A donor in a prolate valley and a magnetic field

The masses along x, y and z are 1, 1 and 20. In effective atomic units H = ½(p_x + A_x)² + ½(p_y + A_y)² + 0.025p_z² − 1/r, with A = 0.25(−y, x, 0) for a field B = 0.5. Enclose E, the lowest level with L_z = m = 0 and odd parity under z → −z, in the 3D continuum.

Bounds are rounded outwards (lower ones down, upper ones up), and each ε up to which W ≥ 0 is proved is rounded down. Gaps and percentages come from the printed numbers.

Without the attraction the spectrum starts at E₀ = 0.25, the lowest Landau level.

Lowering every inverse mass to 0.05 and dropping the harmonic term leaves a Coulomb level with n = 2, so E ≥ −1/(2·0.05·2²) ≥ −2.5000. The kinetic energy contains 0.025(p_x² + p_y² + p_z²) and 0.475(p_x² + p_y²). Each can take part of the charge, as a Coulomb problem in 3 and 2 dimensions with n ≥ 2 and 1/2. Shares in the ratio 0.2 : 0.2375 give E ≥ −1/0.875 ≥ −1.1429. From above, the trial function r e^(−λr) with nℓ = 2p has ⟨H⟩ = 0.215λ² − 0.5λ + 0.09375/λ², and λ = 1.3 gives E ≤ −0.2311.

To prove E ≥ ε, show that H − ε has no negative eigenvalue. For a share t of the kinetic energy, write H − ε = [t(p² + λ²)/2 − 1/r] + W. The bracket is diagonal in the Sturmians, which are Coulomb functions with the common exponent λ and ⟨1/r⟩ = 1. Its entries are tλn − 1, with n = radial nodes + ℓ + 1, so only the first few are negative. W is a sum of squares ‖Xψ‖². Projecting each Xψ on a few Sturmians can only lower it, and leaves a finite matrix (Bazley–Fox).

Take t = 0.05, λ = 7 and ε = −0.9876, so that W = 0.475|p_x − ip_y − 0.25i(x − iy)|² + 0.0015625(x² + y²) + 0.0001 in this sector, where |X|² means X†X. Drop the last term, which is positive. Let c₁ to c₈ be ψ's coefficients on (nℓ) = 2p, 3p, 4p, 4f, 5p, 5f, 6p, 6f. The bracket is nonnegative on all others, and on these it gives
  −0.3c₁² + 0.05c₂² + 0.4c₃² + 0.4c₄² + 0.75c₅² + 0.75c₆² + 1.1c₇² + 1.1c₈².
Projected on n ≤ 4, the term in |p_x − ip_y − 0.25i(x − iy)|² adds
  2.466(c₁ + 0.3987c₂ − 0.3203c₃ + 0.9737c₄ − 0.1785c₅ + 0.3482c₆ + 0.002326c₇ − 0.003729c₈)²
  + 2.358(c₂ + 0.04150c₃ − 0.02502c₄ − 0.4848c₅ + 0.9461c₆ + 0.006196c₇ − 0.009935c₈)².
The term in x² + y² adds
  2.733e-5(c₁ − 1.500c₂ + 0.9487c₃ − 1.265c₄ − 0.2236c₅ + 0.4472c₆)²
  + 4.783e-5(c₂ − 1.897c₃ + 0.7228c₄ + 1.342c₅ − 1.406c₆ − 0.3381c₇ + 0.5421c₈)².
The sum has the diagonal 2.17, 2.80, 0.657, 2.74, 1.38, 3.16, 1.10, 1.10. Eliminating c₈ down to c₁ gives the pivots 1.10, 1.10, 3.16, 0.900, 2.54, 0.439, 0.575, 0.015. With no negative pivots, E ≥ −0.9876.

Now every square is projected on n ≤ N + 1 and ℓ ≤ max ℓ + 1. The upper bound is Rayleigh–Ritz's on n ≤ N, with its own λ, and both are checked in interval arithmetic.
N | max ℓ | functions | λ | t | lower | upper | gap/binding | seconds, given λ
2 | 1 | 1 | 7 | 0.049 | −1.00 | −0.23 | 1.1 | 0.05
3 | 2 | 2 | 6.5 | 0.049 | −0.98 | −0.23 | 1.1 | 0.05
4 | 3 | 4 | 6 | 0.047 | −0.62 | −0.36 | 0.37 | 0.06
6 | 5 | 9 | 5 | 0.049 | −0.506 | −0.420 | 0.12 | 0.06
8 | 7 | 16 | 5 | 0.049 | −0.474 | −0.445 | 0.041 | 0.06
11 | 10 | 30 | 5 | 0.049 | −0.4649 | −0.4560 | 0.013 | 0.07
15 | 14 | 56 | 6 | 0.039 | −0.46219 | −0.46112 | 0.0015 | 0.08
21 | 18 | 108 | 8 | 0.022 | −0.461882 | −0.461781 | 1.4e-4 | 0.08
29 | 22 | 198 | 8 | 0.022 | −0.4618503 | −0.4618410 | 1.3e-5 | 0.1
41 | 28 | 378 | 12 | 0.0098 | −0.46184743 | −0.46184709 | 4.8e-7 | 0.3
The binding energy obeys 0.71184709 ≤ E₀ − E ≤ 0.71184743, and relative gaps use its lower end. The earlier lower bounds fall short of the best upper one by 286% (heaviest mass), 95.7% (split charge) and 74% (the worked projection).

At N = 29 and ε = −0.4618503, W = 0.489|p_x − ip_y − 0.25i(x − iy)|² + 0.0006875(x² + y²) + 0.014p_z² + 0.0023503. Without the term in |p_x − ip_y − 0.25i(x − iy)|², the bound is −3.2; without x² + y², the bound is −0.4629; without p_z², the bound is −0.63.

Keeping only the lowest angular momenta, at N = 29 and the same λ, with t searched afresh:
max ℓ | its weight in ψ at N = 41 (uncertified) | lower | upper
1 | 0.6401 | −1.05 | −0.23
3 | 0.2547 | −0.63 | −0.362
5 | 0.0760 | −0.498 | −0.422
7 | 0.0212 | −0.4712 | −0.447
9 | 0.0058 | −0.4645 | −0.4568

At N = 29 and λ = 8, a small t leaves more Sturmians with tλn < 1, and a large t makes W ≥ 0 fail sooner:
t | 1/(tλ) | W ≥ 0 is proved up to ε = | lower
0.002 | 62.5 | 0.1855 | none found
0.005 | 25.0 | 0.0887 | −0.4618509
0.01 | 12.5 | −0.0725 | −0.4618507
0.022 | 5.68 | −0.4595 | −0.4618503
0.035 | 3.57 | −0.8788 | −0.879

The best Ritz function's moments (uncertified), with the first trial's in brackets, are ⟨1/r⟩ ≈ 1.10 (0.650), ⟨x² + y²⟩ ≈ 1.45 (1.78), ⟨z²⟩ ≈ 0.316 (2.66), ⟨p_x² + p_y²⟩ ≈ 0.802 (0.676) and ⟨p_z²⟩ ≈ 7.87 (1.01).

Other levels, bounded the same way:
sector | level | lower | upper | level − E ≥ | ≤
m = 0, even in z | 1 | −1.02742 | −1.02738 | −0.56558 | −0.56553
m = −1, even in z | 1 | −0.21375 | −0.21374 | 0.24809 | 0.24811
m = −1, odd in z | 1 | −0.12115 | −0.12114 | 0.34069 | 0.34071

The sector's lowest level of H + gp_z² is concave in g, and its slope is the mean ⟨p_z²⟩. So the chords between lower bounds at ±g and E ≤ −0.46184709 enclose that mean.
g | lower at g | lower at −g | mean ≥ | ≤
0.007 | −0.41377821 | −0.52721596 | 6.8 | 9.4
0.0008 | −0.45565952 | −0.46825234 | 7.73 | 8.01
0.00008 | −0.46121910 | −0.46247792 | 7.849 | 7.886